Charge transfer with four strictly correlated electrons on 9 sites of a triangular lattice

A finite lattice model has four electrons, at most two per site. Along two unit vectors at 60°, the sites are A (0,0), B (0,1), C (1,1), D (0,2), E (4,0), F (5,0), G (3,1), H (4,1), J (3,2):

  A       E F
   B C   G H
    D     J

The Coulomb pair energy 100/r is rounded to w = 100, 58, 50, 38, 33, 29, 28, 25, 23, 22, 20 at squared distances r² = 1, 3, 4, 7, 9, 12, 13, 16, 19, 21, 25. A pair on one site has w = 150. For 0 ≤ x ≤ 1 the mean occupations are ρ = A x, B 0.2, C 0.3, D 0.3, E 0.4, F 0.4, G 0.6, H 0.6, J 1.2 − x. A plan is a mixture of configurations (lists of occupied sites) with these means, and V(x) is the least mean repulsion of any plan.

The pair energies are
    A   B   C   D   E   F   G   H   J
A 150 100  58  50  25  20  28  22  23
B     150 100 100  28  22  33  25  28
C         150 100  38  28  50  33  38
D             150  29  23  38  28  33
E                 150 100 100 100  58
F                     150  58 100  50
G                         150 100 100
H                             150 100
J                                 150

Lower bounds. For a potential u on the sites, let c be the least of repulsion minus summed u over the 414 configurations. Averaging over a plan gives V(x) ≥ c + Σ u_i ρ_i(x), a line of slope u_A − u_J. Each u below is optimal at the stated x, and a configuration that attains c is in brackets.
1. At x = 0, u = (0, 13, 43, 24, 148, 122, 197, 217, 230) has c = 337 − 608 = −271 (AEJJ) and Σuρ = 655.1 − 230x, so V ≥ 384.1 − 230x.
2. At x = 1, u = (30, 42, 22, 0, 72, 57, 84, 106, 62) has c = 308 − 262 = 46 (ABGH) and Σuρ = 255 − 32x, so V ≥ 301 − 32x.
3. Lines 1 and 2 cross at x ≈ 0.42, where u = (0, 12, 42, 23, 93, 72, 105, 130, 94) has c = 274 − 266 = 8 (ACHJ) and Σuρ = 341.7 − 94x, so V ≥ 349.7 − 94x.
4. Lines 1 and 3 cross at x ≈ 0.25, where u = (0, 12, 42, 23, 93, 38, 141, 132, 130) has c = 274 − 304 = −30 (ACHJ) and Σuρ = 394.1 − 130x, so V ≥ 364.1 − 130x.
5. Lines 2 and 3 cross at x ≈ 0.79, where u = (0, 12, 45, 23, 95, 77, 107, 132, 91) has c = 276 − 272 = 4 (ACEH) and Σuρ = 344.2 − 91x, so V ≥ 348.2 − 91x.

Upper bounds. At both ends, and wherever the highest line changes, a plan attains it:
x = 0: 0.3 CEHJ + 0.2 BGHJ + 0.2 DFGJ + 0.2 FGJJ + 0.1 DEHJ costs 0.3·367 + 0.2·386 + 0.2·302 + 0.2·508 + 0.1·348 = 384.1.
Lines 1 and 4, x = 20/100 = 0.2: 0.3 CEHJ + 0.2 AGHJ + 0.2 BFGJ + 0.2 DFGJ + 0.1 DEHJ costs 0.3·367 + 0.2·373 + 0.2·291 + 0.2·302 + 0.1·348 = 338.1.
Lines 4 and 3, x = 14.4/36 = 0.4: 0.3 CEHJ + 0.2 ADGH + 0.2 AFGJ + 0.2 BFGJ + 0.1 DEHJ costs 0.3·367 + 0.2·266 + 0.2·279 + 0.2·291 + 0.1·348 = 312.1.
Lines 3 and 5, x = 1.5/3 = 0.5: 0.3 CEHJ + 0.2 ADGH + 0.2 AFGJ + 0.2 BFGJ + 0.1 ADEH costs 0.3·367 + 0.2·266 + 0.2·279 + 0.2·291 + 0.1·254 = 302.7.
Lines 5 and 2, x = 47.2/59 = 0.8: 0.3 ACEH + 0.2 ADGH + 0.2 AFGJ + 0.2 BFGJ + 0.1 ADEH costs 0.3·276 + 0.2·266 + 0.2·279 + 0.2·291 + 0.1·254 = 275.4.
x = 1: 0.3 ACEH + 0.2 ABGH + 0.2 ADFG + 0.2 AFGJ + 0.1 ADEH costs 0.3·276 + 0.2·308 + 0.2·217 + 0.2·279 + 0.1·254 = 269.
Mixing neighbouring plans attains it in between, so V is exact throughout. Its greatest sag below its end-to-end chord is 25.96, and relative to that the largest gap was 87% with 2 lines, 20% with 3 and 3.3% with 4.

At a kink two potentials are optimal, so their difference stops a combination of counts n from fluctuating:
x | slope | in every optimal plan
0.2 | −230 → −130 | n(A) − 54n(E) − 55n(G) − 83n(F) − 84n(H) − 99n(J) = −237, and also n(J) = 1
0.4 | −130 → −94 | 17n(F) − n(H) − 18n(GJ) = −19, and also n(GHJ) = 2
0.5 | −94 → −91 | 5n(F) + 3n(C) + 2n(EGH) − 3n(J) = 4
0.8 | −91 → −32 | 53n(AB) + 3n(F) − 3n(H) − 6n(J) = 50, and also n(AB) = 1
For any bias b between −230 and −130, V(x) − bx is least at x = 0.2.